He⁺ in a three-quarter ball with a harmonic potential: Temple and Lehmann bounds

In atomic units, H = −½∇² − 2/r + 2r² acts in the 3D continuum region r < 1, 0 < φ < 3π/2, with ψ = 0 at r = 1 and ψ = 0 on the flat part of the boundary. The wave function is regular at r = 0. Enclose E, the lowest level with the angular factor (sin θ)^(2/3) sin(2φ/3). Levels are counted within that sector.

Bounds, including intermediate ones, are rounded outwards (lower ones down, upper ones up). Gaps and percentages come from the printed numbers.

If E < ρ ≤ E₂, the second level, then (H − E)(H − ρ) ≥ 0. That gives Temple's E ≥ ⟨H⟩ − variance/(ρ − ⟨H⟩) whenever ⟨H⟩ < ρ. The term 2r² is at least 0. Removing the wall at r = 1 lowers every level, to the Coulomb level n = 2/3 + 2 = 8/3, so E₂ ≥ −2²/(2·(8/3)²) ≥ −0.2813. A share 0.17 of the kinetic energy holds −2/r above its level n = 5/3, −0.72/0.17. The other 0.83 sees the empty cavity, whose second level exceeds 26.31, so E₂ ≥ 0.83·26.31 − 0.72/0.17 ≥ 17.60. The tangent 2/r ≤ (115/288)/r² + 288/115 turns the empty cavity's Bessel order 7/6 into 3/4. That function's second positive zero exceeds 6.652, so E₂ ≥ 6.652²/2 − 288/115 ≥ 19.62. Rounding down, take ρ = 19.

The angular factor is an eigenfunction of the angular Laplacian with eigenvalue −10/9. Put r = x and write the radial function as r^(2/3) f(x). On 0 < x < 1,
  Hf = [−3x f″ − 10f′ − (12 − 12x³)f]/(6x).
The measure is x^(10/3) dx, and f needs f(1) = 0. The first three basis functions are
  f₁ = 1 − x,  Hf₁ = −(1/3)/x + 2 + 2x² − 2x³
  f₂ = x − x²,  Hf₂ = −(5/3)/x + 7/3 + 2x + 2x³ − 2x⁴
  f₃ = x² − x³,  Hf₃ = −13/3 + 6x + 2x² + 2x⁴ − 2x⁵
i, j | ⟨fᵢ, fⱼ⟩ | ⟨fᵢ, Hfⱼ⟩ | ⟨Hfᵢ, Hfⱼ⟩
1, 1 | 27/1976 | 40101/543400 | ≈0.713425007
1, 2 | 27/3344 | 394077/7607600 | ≈0.803507167
2, 2 | 27/5225 | 2653311/58958900 | ≈1.07425301
1, 3 | 27/5225 | 692463/18141200 | ≈0.835621382
2, 3 | 27/7700 | 11498379/308400400 | ≈1.18283843
3, 3 | 27/10850 | 23794431/713175925 | ≈1.38112510

Alone, f₁ has ⟨H⟩ = 13367/2475 ≈ 5.401 and variance 23.04. Subtracting 23.04/13.60 ≈ 1.694 gives E ≥ 3.70.
The 2×2 secular equation ε² − 29.4991ε + 117.755 ≈ 0 has roots 4.7599 and 24.740 (rounded up), so E ≤ 4.7599. Lehmann's vector, which maximizes the Temple bound, is near
  f = 8f₁ − 5f₂ = 8 − 13x + 5x²,
  Hf = (17/3)/x + 13/3 − 10x + 16x² − 26x³ + 10x⁴,
with ⟨H⟩ ≈ 4.76316 and variance 0.33125. Subtracting 0.33125/14.237 ≈ 0.02327 gives E ≥ 4.7398.
The 3×3 secular equation ε³ − 86.4020ε² + 1715.07ε − 6312.22 ≈ 0 has roots 4.7583, 22.388 and 59.257 (rounded up), so E ≤ 4.7583. Lehmann's vector is near
  f = 12f₁ − 5f₂ − 2f₃ = 12 − 17x + 3x² + 2x³,
  Hf = (13/3)/x + 21 − 22x + 20x² − 34x³ + 6x⁴ + 4x⁵,
with ⟨H⟩ ≈ 4.77387 and variance 0.37831. Subtracting 0.37831/14.226 ≈ 0.02659 gives E ≥ 4.7472.

More polynomials close the gap, which is given relative to Δ = E₂ − E ≈ 17.1:
functions | Ritz upper | Temple with Ritz's vector | Lehmann lower | gap/Δ | seconds
1 | 5.5 | 3.7 | 3.7 | 0.11 | 0.003
2 | 4.760 | 4.739 | 4.740 | 0.0012 | 0.002
3 | 4.759 | 4.733 | 4.747 | 7.0e-4 | 0.003
4 | 4.755988 | 4.755842 | 4.755930 | 3.4e-6 | 0.005
6 | 4.75598317 | 4.75598254 | 4.75598290 | 1.6e-8 | 0.008

The lower bound that each floor gives, with three functions (the last is min Hψ/ψ for a polynomial with one node):
floor | ρ | Lehmann
free atom | −0.2813 | no bound
shared kinetic energy | 17.6 | 4.7449
inverse-square tangent | 19.62 | 4.7486
local energy | 21.8 | 4.7538
At ρ = 19, raising the lower bound from 4.747 to 4.75598290 closes 75% of the 3-function gap.

The sector's lowest level of H + gr² is concave in g, with slope ⟨r²⟩. Local-energy bounds put it above 4.786934 at g = 0.1, above 4.724993 at g = −0.1 and below 4.755984 at g = 0. The two chords give 0.30950 ≤ ⟨r²⟩ ≤ 0.30991.